Extinction rate of a population with infection, hopping and pair annihilation

Each site of an infinite chain is empty (0) or holds a particle (1). Strings of adjacent sites change as follows:
1 → 0 at rate 1
10 → 11 and 01 → 11 at rate 0.25 each
10 → 01 and 01 → 10 at rate 1 each
11 → 00 at rate 0.25
Bound the gap α above the empty state: the supremum of the rates at which the mean particle number decays exponentially from every finite start.

Bounds are rounded outwards (lower ones down, upper ones up). Percentages come from the printed bounds.

Let [w] count the occurrences of a pattern w, with * for any site, and let a prime denote the expected rate of change. Empty sites can be eliminated, as in [10] = [1] − [11]. Then
[1]′ = −0.5[1] − [11]
[11]′ = 0.5[1] − 4.75[11] + 2.5[1*1] − [111]
[1*1]′ = 2.5[11] − 6[1*1] − [111] + 2.5[1**1] − 0.5[1*11] − 0.5[11*1]
[111]′ = 0.5[11] + 0.5[1*1] − 6.5[111] + 1.25[1*11] + 1.25[11*1] − [1111]

Lower bounds. These equations need not close. It is enough to find a combination F, at least a multiple of the particle number, with F′ ≤ −γF in every finite configuration; then α ≥ γ.
- F = [1] has F′ = −0.5[1] − [11]. On the configurations 1, 11, 101, 111, 1001, 1011, 1101, 1111, −F′/F is 0.50, 1.00, 0.50, 1.17, 0.50, 0.83, 0.83, 1.25. In general −F′ − 0.5F = [11] ≥ 0, so α ≥ 0.5.
- F = 50[1] − 12[11] = 38[1] + 12[01] has F′ = −31[1] + 7[11] − 30[1*1] + 12[111]. On the configurations 1, 11, 101, 111, 1001, 1011, 1101, 1111, −F′/F is 0.62, 0.63, 0.92, 0.77, 0.62, 0.84, 0.84, 0.85. In general −F′ − 0.62F = 0.44[11] + 30[101] + 18[111] ≥ 0, so α ≥ 0.62.
- F = 50[1] − 16[11] − 7[1*1] + 4[111] = 31[1] + 12[01] + 7[001] + 3[011] has F′ = −33[1] + 10.5[11] + 4[1*1] − 3[111] − 17.5[1**1] + 8.5[1*11] + 8.5[11*1] − 4[1111]. On the configurations 1, 11, 101, 111, 1001, 1011, 1101, 1111, −F′/F is 0.66, 0.66, 0.67, 0.67, 0.84, 0.74, 0.74, 0.71. In general −F′ − 0.66F = 0.06[11] + 0.62[101] + 0.98[111] + 17.5[1001] + 9[1011] + 9[1101] + 4.5[1111] ≥ 0, so α ≥ 0.66.

Upper bounds. Ending the process once its particles span more than 3 sites only speeds the decay. The shapes 1, 11, 101, 111 then have the generator G = [[−1.5,0.5,0,0], [2,−4.75,2,0.5], [2,2,−7,0.5], [0.5,2,1,−6]]. The vector f = (14, 14, 10, 9) has −Gf = (14, 14, 9.5, 9) ≤ 1.00f, so α ≤ 1.00. Widths 2, 4, 6, 9, 12 with f optimized give 1.22, 0.870, 0.750, 0.696, 0.6834 (the last in 5 s).

An F with F′ ≥ −γF likewise gives α ≤ γ. Linear programs over the patterns up to each length, verified in integers, give:
length | α ≥ | α ≤ | seconds
1 | 0.500 | 1.50 | 0.2
2 | 0.621 | 1.16 | 0.2
3 | 0.661 | 0.906 | 0.2
4 | 0.6736 | 0.800 | 0.2
5 | 0.6775 | 0.746 | 0.3
6 | 0.6788 | 0.718 | 0.5
8 | 0.6794 | 0.693 | 6

So 0.6794 ≤ α ≤ 0.6834, a width of 0.59% of the upper bound. Counts of single sites reach 73% of the upper bound.